Three spins coupled to one boson mode

X and Z are Pauli matrices, a string is a product of them, and a annihilates a boson. Enclose the lowest eigenvalue E₀ of
  (a) H = −Z₁Z₃ − Z₂Z₃ − X₁ − 2X₂ − X₃ + a†a + (a + a†)(Z₁ + Z₂)
  (b) H = −2Z₁Z₃ − 2Z₂Z₃ − 2X₁ − 3X₂ − 4X₃ + a†a + (a + a†)(Z₁ + Z₂)
  (c) H = −2Z₁Z₃ − Z₂Z₃ − X₁ − 4X₂ − X₃ + a†a + (a + a†)(Z₁ + 2Z₂)
  (d) H = −2Z₁Z₃ − 2Z₂Z₃ − X₁ − X₂ − 4X₃ + a†a + (a + a†)(Z₁ + Z₂)

Bounds are rounded outwards (lower ones down, upper ones up). Percentages come from the rounded numbers as printed.

(a) A mode of frequency ω that couples to a spin operator Q has ωa†a + (a + a†)Q = ω(a + Q/ω)†(a + Q/ω) − Q²/ω. The first term is nonnegative, and is dropped. Here Q²/ω is
  (Z₁ + Z₂)²/1 = 2 + 2Z₁Z₂, for a
so H ≥ −2 + K, with K = −Z₁Z₃ − Z₂Z₃ − X₁ − 2X₂ − X₃ − 2Z₁Z₂. On any set of mutually anticommuting strings P, Σ⟨P⟩² ≤ 1, because the operator Σ⟨P⟩P has the mean Σ⟨P⟩² and squares to that same number. These inequalities can be added with weights. The weighted sets
  1 × {X₁, Z₁Z₂}
  1 × {X₂, Z₁Z₂}
  1 × {Z₁Z₃, X₃}
  1 × {Z₂Z₃, X₂}
add up to ⟨Z₁Z₃⟩² + ⟨Z₂Z₃⟩² + ⟨X₁⟩² + 2⟨X₂⟩² + ⟨X₃⟩² + 2⟨Z₁Z₂⟩² ≤ 4. By Cauchy–Schwarz, with each squared coupling divided by its coefficient in that sum,
  ⟨K⟩² ≤ 4·(1 + 1 + 1 + 4/2 + 1 + 4/2) = 32,
so E₀ ≥ −2 − 4√2 ≥ −7.6569.

For an upper bound, give the spins (⟨Z⟩, ⟨X⟩) = (−0.96, 0.28), (−0.96, 0.28), (−0.8, 0.6), so that ⟨Q⟩ is −1.92 for a. A coherent state with a = −⟨Q⟩/ω adds −⟨Q⟩²/ω, and ⟨H⟩ = −(−0.96)·(−0.8) − (−0.96)·(−0.8) − 0.28 − 2·0.28 − 0.6 − 3.6864 = −6.6624.

Hence −7.6569 ≤ E₀ ≤ −6.6624, a gap of 15% of the trial energy's depth below the mean over all spin states with no bosons (at 0). Numerically (uncertified) E₀ ≈ −6.7667, so the lower bound has 90% of the slack.

(b) Here Q²/ω is
  (Z₁ + Z₂)²/1 = 2 + 2Z₁Z₂, for a
so H ≥ −2 + K, with K = −2Z₁Z₃ − 2Z₂Z₃ − 2X₁ − 3X₂ − 4X₃ − 2Z₁Z₂. The weighted sets
  2 × {X₁, Z₁Z₂}
  1 × {X₂, Z₁Z₂}
  3 × {Z₁Z₃, X₃}
  2 × {Z₂Z₃, X₂}
  1 × {Z₂Z₃, X₃}
add up to 3⟨Z₁Z₃⟩² + 3⟨Z₂Z₃⟩² + 2⟨X₁⟩² + 3⟨X₂⟩² + 4⟨X₃⟩² + 3⟨Z₁Z₂⟩² ≤ 9. By Cauchy–Schwarz,
  ⟨K⟩² ≤ 9·(4/3 + 4/3 + 4/2 + 9/3 + 16/4 + 4/3) = 117,
so E₀ ≥ −2 − 3√13 ≥ −12.8167.

For an upper bound, give the spins (⟨Z⟩, ⟨X⟩) = (−0.96, 0.28), (−0.8, 0.6), (−0.6, 0.8), so that ⟨Q⟩ is −1.76 for a. Then ⟨H⟩ = −2·(−0.96)·(−0.6) − 2·(−0.8)·(−0.6) − 2·0.28 − 3·0.6 − 4·0.8 − 3.0976 = −10.7696.

Hence −12.8167 ≤ E₀ ≤ −10.7696, a gap of 19% of the trial energy's depth below the mean over all spin states with no bosons (at 0). Numerically E₀ ≈ −10.9645, so the lower bound has 90% of the slack.

(c) Here Q²/ω is
  (Z₁ + 2Z₂)²/1 = 5 + 4Z₁Z₂, for a
so H ≥ −5 + K, with K = −2Z₁Z₃ − Z₂Z₃ − X₁ − 4X₂ − X₃ − 4Z₁Z₂. The weighted sets
  4 × {X₂, Z₁Z₂}
  1 × {Z₁Z₃, X₁}
  1 × {Z₁Z₃, X₃}
  1 × {Z₂Z₃, X₂}
add up to 2⟨Z₁Z₃⟩² + ⟨Z₂Z₃⟩² + ⟨X₁⟩² + 5⟨X₂⟩² + ⟨X₃⟩² + 4⟨Z₁Z₂⟩² ≤ 7. By Cauchy–Schwarz,
  ⟨K⟩² ≤ 7·(4/2 + 1 + 1 + 16/5 + 1 + 16/4) = 427/5,
so E₀ ≥ −14.2413.

For an upper bound, give the spins (⟨Z⟩, ⟨X⟩) = (−1, 0), (−0.96, 0.28), (−0.96, 0.28), so that ⟨Q⟩ is −2.92 for a. Then ⟨H⟩ = −2·(−1)·(−0.96) − (−0.96)·(−0.96) − 4·0.28 − 0.28 − 8.5264 = −12.768.

Hence −14.2413 ≤ E₀ ≤ −12.768, a gap of 12% of the trial energy's depth below the mean over all spin states with no bosons (at 0). Numerically E₀ ≈ −12.8559, so the lower bound has 94% of the slack.

(d) Here Q²/ω is
  (Z₁ + Z₂)²/1 = 2 + 2Z₁Z₂, for a
so H ≥ −2 + K, with K = −2Z₁Z₃ − 2Z₂Z₃ − X₁ − X₂ − 4X₃ − 2Z₁Z₂. The weighted sets
  1 × {X₁, Z₁Z₂}
  1 × {X₂, Z₁Z₂}
  2 × {Z₁Z₃, X₃}
  2 × {Z₂Z₃, X₃}
add up to 2⟨Z₁Z₃⟩² + 2⟨Z₂Z₃⟩² + ⟨X₁⟩² + ⟨X₂⟩² + 4⟨X₃⟩² + 2⟨Z₁Z₂⟩² ≤ 6. By Cauchy–Schwarz,
  ⟨K⟩² ≤ 6·(4/2 + 4/2 + 1 + 1 + 16/4 + 4/2) = 72,
so E₀ ≥ −2 − 6√2 ≥ −10.4853.

For an upper bound, give the spins (⟨Z⟩, ⟨X⟩) = (−0.96, 0.28), (−0.96, 0.28), (−0.6, 0.8), so that ⟨Q⟩ is −1.92 for a. Then ⟨H⟩ = −2·(−0.96)·(−0.6) − 2·(−0.96)·(−0.6) − 0.28 − 0.28 − 4·0.8 − 3.6864 = −9.7504.

Hence −10.4853 ≤ E₀ ≤ −9.7504, a gap of 7.5% of the trial energy's depth below the mean over all spin states with no bosons (at 0). Numerically E₀ ≈ −9.8586, so the lower bound has 85% of the slack.